One electron in F₄C₂⁴⁷⁺, with neighbouring nuclei 0.8 bohr apart

Nuclei of charges 6, 6, 9, 9, 9 and 9 are fixed at the corners ±x, ±y and ±z of a regular octahedron of edge 0.8 bohr. In atomic units and in the continuum, an electron has h = −∇²/2 − Σ Zₖ/rₖ. Bound its lowest level E.

Final and intermediate bounds are rounded outwards (lower ones down, upper ones up), with their coefficients rounded in the safe direction and distances between nuclei down. Gaps come from the printed bounds.

1. The united atom. With kinetic shares 1/8, 1/8, 3/16, 3/16, 3/16, 3/16, h is an average of atoms of charge 48, so E ≥ −48²/2 = −1152.

2. A ball around each nucleus. For any vector field F, −∇² ≥ div F − F². Take F outward, of size Z(1 − x²) with x = r/a, in disjoint balls of radius a, and zero outside. In a ball that leaves the potential −W, with W ≤ Z²(1 − x²)²/2 + 2Zx/a + Σ Zₖ/(dₖ − ax), summed over the other nuclei at distances dₖ. That sum is convex, so it lies below its chord. The resulting quartic is convex for x ≥ 0.6, and below that x² − x⁴/2 ≥ 0.82x². Outside the balls the attraction is harmonic, so it peaks on a surface, where it's below W. Hence E ≥ −max W.
Nuclei 1 and 2, a = 0.4: the chord runs from 36/0.8 + 6/1.131 ≤ 50.31 to 36/0.4 + 6/0.731 ≤ 98.21, so
W ≤ 68.31 + 77.9x − 36x² + 18x⁴ ≤ max(68.31 + 0.6·77.9 − 0.36·29.52, 128.21) = 128.21.
Nuclei 3, 4, 5 and 6, a = 0.4: the chord runs from 30/0.8 + 9/1.131 ≤ 45.46 to 30/0.4 + 9/0.731 ≤ 87.32, so
W ≤ 85.96 + 86.86x − 81x² + 81x⁴/2 ≤ max(85.96 + 0.6·86.86 − 0.36·66.42, 132.32) = 132.32.
So E ≥ −132.32.

3. A trial state. Put e^(−s) at nucleus 3, with s = 9r. Its kinetic energy is (1/2)·9², and its potential is 9·v(s), with v = 1/s − (1/s + 1)e^(−2s).
Charge 9 at the centre: v = 1.
Charge 30 at distance 0.8: s = 7.2 and v ≥ 0.13888.
Charge 9 at distance 0.8√2: s ≤ 10.183 and v ≥ 0.098202.
So E ≤ (1/2)·9² − 9·(9 + 30·0.13888 + 9·0.098202) ≤ −85.95.

Result: −132.32 ≤ E ≤ −85.95. Relative to the trial state's total binding, 85.95, the gaps are 1240% (united atom) and 53.9% (balls). A Gaussian basis gives −87.55 (uncertified), 44.77 above the lower bound and 1.6 below the upper. The nuclei repel by 756/0.8 + 198/(0.8√2) ≥ 1120.00, so the total is at least 987.68, above the −81/2 of separated nuclei.

Second case. Nuclei of charges 6, 6, 9, 9, 9 and 9 are fixed at the corners ±x, ±y and ±z of a regular octahedron of edge 1.2 bohr.

1. The united atom. As in the last case.

2. A ball around each nucleus.
Nuclei 1 and 2, a = 0.6: the chord runs from 36/1.2 + 6/1.697 ≤ 33.54 to 36/0.6 + 6/1.097 ≤ 65.47, so
W ≤ 51.54 + 51.93x − 36x² + 18x⁴ ≤ max(51.54 + 0.6·51.93 − 0.36·29.52, 85.47) = 85.47.
Nuclei 3, 4, 5 and 6, a = 0.6: the chord runs from 30/1.2 + 9/1.697 ≤ 30.31 to 30/0.6 + 9/1.097 ≤ 58.21, so
W ≤ 70.81 + 57.9x − 81x² + 81x⁴/2 ≤ max(70.81 + 57.9²/(4·66.42), 88.21) = 88.21.
So E ≥ −88.21.

3. A trial state. Put e^(−s) at nucleus 3, with s = 9r. Its kinetic energy is (1/2)·9², and its potential is 9·v(s), with v = 1/s − (1/s + 1)e^(−2s).
Charge 9 at the centre: v = 1.
Charge 30 at distance 1.2: s = 10.8 and v ≥ 0.092592.
Charge 9 at distance 1.2√2: s ≤ 15.274 and v ≥ 0.065470.
So E ≤ (1/2)·9² − 9·(9 + 30·0.092592 + 9·0.065470) ≤ −70.80.

Result: −88.21 ≤ E ≤ −70.80. Relative to the trial state's total binding, 70.80, the gaps are 1527% (united atom) and 24.6% (balls). The nuclei repel by 756/1.2 + 198/(1.2√2) ≥ 746.67, so the total is at least 658.46, above the −81/2 of separated nuclei.

Third case. Nuclei of charges 6, 6, 9, 9, 9 and 9 are fixed at the corners ±x, ±y and ±z of a regular octahedron of edge 1.65 bohr.

1. The united atom. As in the last case.

2. A ball around each nucleus.
Nuclei 1 and 2, a = 0.825: the chord runs from 36/1.65 + 6/2.333 ≤ 24.39 to 36/0.825 + 6/1.508 ≤ 47.62, so
W ≤ 42.39 + 37.78x − 36x² + 18x⁴ ≤ max(42.39 + 0.6·37.78 − 0.36·29.52, 62.17) = 62.17.
Nuclei 3, 4, 5 and 6, a = 0.825: the chord runs from 30/1.65 + 9/2.333 ≤ 22.04 to 30/0.825 + 9/1.508 ≤ 42.34, so
W ≤ 62.54 + 42.12x − 81x² + 81x⁴/2 ≤ max(62.54 + 42.12²/(4·66.42), 64.16) ≤ 69.22.
So E ≥ −69.22.

3. A trial state. Put e^(−s) at nucleus 3, with s = 9r. Its kinetic energy is (1/2)·9², and its potential is 9·v(s), with v = 1/s − (1/s + 1)e^(−2s).
Charge 9 at the centre: v = 1.
Charge 30 at distance 1.65: s = 14.85 and v ≥ 0.067340.
Charge 9 at distance 1.65√2: s ≤ 21.002 and v ≥ 0.047614.
So E ≤ (1/2)·9² − 9·(9 + 30·0.067340 + 9·0.047614) ≤ −62.53.

Result: −69.22 ≤ E ≤ −62.53. Relative to the trial state's total binding, 62.53, the gaps are 1742% (united atom) and 10.7% (balls). The nuclei repel by 756/1.65 + 198/(1.65√2) ≥ 543.03, so the total is at least 473.81, above the −81/2 of separated nuclei.